Gap of a valence-bond solid of spins 3/2 and 1

An infinite chain repeats the sites A, B, C, D, E, F, of spins 3/2, 1, 1, 3/2, 3/2, 3/2. H = Σhᵢ has P(5/2) on AB, P(2) on BC, 3P(5/2) on CD, P(2) + P(3) on DE, P(3) on EF and 4P(2) + 4P(3) on FA, where P(J) projects two neighbours on total spin J. Bound the bulk gap Δ.

All bounds are rounded outwards (lower ones down, upper ones up). The percentage width comes from the printed bounds, as does the percentage after “at least”, which is rounded down.

The ground state Ω has n = 1, 1, 1, 2, 1, 2 spin-½ singlets on AB, BC, CD, DE, EF, FA, which caps J at 3/2, 1, 3/2, 1, 2, 1, and is unique by the AKLT argument. With x = Sᵢ·Sᵢ₊₁:
AB: J = 1/2, 3/2, 5/2 has x = −5/2, −1, 3/2, so h = (2x + 5)(x + 1)/20
BC: J = 0, 1, 2 has x = −2, −1, 1, so h = (x + 2)(x + 1)/6
CD: J = 1/2, 3/2, 5/2 has x = −5/2, −1, 3/2, so h = 3(2x + 5)(x + 1)/20
DE: J = 0, 1, 2, 3 has x = −15/4, −11/4, −3/4, 9/4, so h = −(4x + 15)(4x + 11)(x − 3)/360
EF: J = 0, 1, 2, 3 has x = −15/4, −11/4, −3/4, 9/4, so h = (4x + 15)(4x + 11)(4x + 3)/5760
FA: J = 0, 1, 2, 3 has x = −15/4, −11/4, −3/4, 9/4, so h = −(4x + 15)(4x + 11)(x − 3)/90

Upper bounds. The single mode ΣuᵢSᵢᶻΩ is orthogonal to Ω. Sᵢᶻ raises a bond's total spin J by at most 1, so the bond costs K|uᵢ − uᵢ₊₁|², with K the product of the top J's probability, the mean squared matrix element and the first penalty. Correlations are ⟨SᵢᶻSⱼᶻ⟩ = (Sᵢ+1)(Sⱼ+1)/3 times −n/(n+2) for each bond between.
bond | J: probability | squared element | K | −n/(n+2)
AB | 1/2: 4/9, 3/2: 5/9 | 3/2 → 5/2: 3/10 | 1/6 | −1/3
BC | 0: 1/3, 1: 2/3 | 1 → 2: 5/18 | 5/27 | −1/3
CD | 1/2: 4/9, 3/2: 5/9 | 3/2 → 5/2: 3/10 | 1/2 | −1/3
DE | 0: 3/8, 1: 5/8 | 1 → 2: 2/3 | 5/12 | −1/2
EF | 0: 1/6, 1: 5/12, 2: 5/12 | 2 → 3: 7/20 | 7/48 | −1/3
FA | 0: 3/8, 1: 5/8 | 1 → 2: 2/3 | 5/3 | −1/2
For uᵢ = (−1)ⁱ a cell has energy 1331/108 and squared norm 19606/969, so Δ ≤ 0.610. Multiplying uᵢ by 1, −5, −1, 0, −6, −2 on A, B, C, D, E, F changes these to 215/6 and 22303/228, so Δ ≤ 0.367. Optimizing a plane wave that alters Ω's matrix-product tensors on 1, 2, 3, 4 sites (18, 66, 202, 684 parameters, 2 s) gives Δ ≤ 0.354, 0.3315, 0.3288, 0.3285 at a phase per cell of 0. On 3 sites, waves with Sᶻ = 0, 1, 2 give 0.3288, 0.3288, 0.821.

On three sites the penalized spins of the two bonds overlap by 6j symbols. The lowest sectors of h₁ + h₂ with several states in which both bonds can be penalized:
sites | total spin | bond spins | overlaps | least nonzero level
ABC | 3/2 | 5/2 × 2 | [[√5/10]] | 20E² − 40E + 19 = 0, E = (10 − √5)/10
ABC | 5/2 | 5/2 × 2 | [[√30/10]] | 10E² − 20E + 7 = 0, E = (10 − √30)/10
BCD | 3/2 | 2 × 5/2 | [[√5/10]] | 20E² − 80E + 57 = 0, E = (20 − √115)/10
BCD | 5/2 | 2 × 5/2 | [[√30/10]] | 10E² − 40E + 21 = 0, E = (20 − √190)/10
CDE | 1 | 5/2 × 2 | [[√5/10]] | 20E² − 80E + 57 = 0, E = (20 − √115)/10
CDE | 2 | 5/2 × 2,3 | [[√35/10,√2/10]] | (E − 1)(100E² − 400E + 189) = 0, E = (20 − √211)/10
CDE | 3 | 5/2 × 2,3 | [[2√5/5,√5/5]] | 1
DEF | 3/2 | 2,3 × 3 | [[√35/20], [1/20]] | 7/10
DEF | 5/2 | 2,3 × 3 | [[√10/5], [1/5]] | (E − 1)(25E² − 50E + 14) = 0, E = (5 − √11)/5
DEF | 7/2 | 2,3 × 3 | [[√3/2], [1/2]] | 1
EFA | 3/2 | 3 × 2,3 | [[√35/20,1/20]] | (E − 4)(25E² − 125E + 91) = 0, E = (25 − 3√29)/10
EFA | 5/2 | 3 × 2,3 | [[√10/5,1/5]] | (E − 4)(25E² − 125E + 56) = 0, E = (25 − √401)/10
EFA | 7/2 | 3 × 2,3 | [[√3/2,1/2]] | 4
FAB | 1 | 2 × 5/2 | [[√5/10]] | 5E² − 25E + 19 = 0, E = (25 − 7√5)/10
FAB | 2 | 2,3 × 5/2 | [[√35/10], [√2/10]] | (E − 4)(25E² − 125E + 63) = 0, E = (25 − √373)/10
FAB | 3 | 2,3 × 5/2 | [[2√5/5], [√5/5]] | 4
Over all sectors, listed or not, the nonzero levels are at least 0.4522 on ABC; 0.6215 on BCD; 0.5474 on CDE; 0.3366 on DEF; 0.4975 on EFA; 0.5686 on FAB. As H² ≥ Σ(hᵢ + hᵢ₊₁)² − Σhᵢ², and h² is at most its largest weight times h, H² ≥ γH holds with γ, set by FA, equal to 0.4975 + 0.5686 − 4, which is not positive.

Lower bounds. Let εₘ be the least nonzero level of m consecutive terms with open ends. Terms more than 1 apart commute, so their products are ≥ 0, and ‖h‖ ≤ 4. Squaring the block and adding its translates, as Knabe did, then gives Δ ≥ (mεₘ − 4)/(m − 1), which no length below makes positive. More flexibly, a semidefinite program makes Σᵢⱼhᵢhⱼ/(m − |i − j|) − γΣhᵢ/m + Y⊗1 − 1⊗Y ≥ 0 on the block, where Y acts on the excited states of m − 1 terms, within each total spin. Over all translates Y cancels and only distant products are missing, so H² ≥ γH and Δ ≥ γ.
m | largest matrix | εₘ ≥ | its total spin and sites | unknowns in Y | γ | seconds
2 | 4 | 0.3366 | 5/2, DEF | 8 | fails (≈ −0.30) | 0.08
3 | 11 | 0.3522 | 3/2, CDEF | 76 | 0.241 | 0.3
4 | 30 | 0.3489 | 5/2, BCDEF | 695 | 0.318 | 0.9
5 | 81 | 0.3481 | 3, ABCDEF | 6494 | 0.3271 | 53
6 | 276 | 0.3467 | 5/2, FABCDEF | – | not run | 1

What mattered at m = 4. Each version of that inequality is limited by a worst block state (uncertified), whose products at distance 0, 1, … add up to about the best γ, in units of its energy. With Y = 0 it has 6, 38, 49, 7% of its energy on successive terms, whereas Y forces equal shares, on average over where the block starts.
version | % of its energy in the leading parts of h | products by distance | γ
Y = 0 | EF(3): 49.2, DE(2): 37.2, CD(5/2): 6.2, FA(2): 6.1, the rest: 1.3 | 1.3188, −1.3239, 0.0998, 0.0006 | 0.0952
no products beyond distance 1 | EF(3): 31, DE(2): 24, AB(5/2): 17, BC(2): 12, the rest: 16 | 1.388, −1.263 | 0.124
full | EF(3): 34, DE(2): 29, AB(5/2): 16, BC(2): 11, the rest: 10 | 1.252, −1.014, 0.076, 0.004 | 0.318

So 0.3271 ≤ Δ ≤ 0.3285, a width of 0.43% of the upper bound. The bound from the best explicit u above is too high by at least 11%.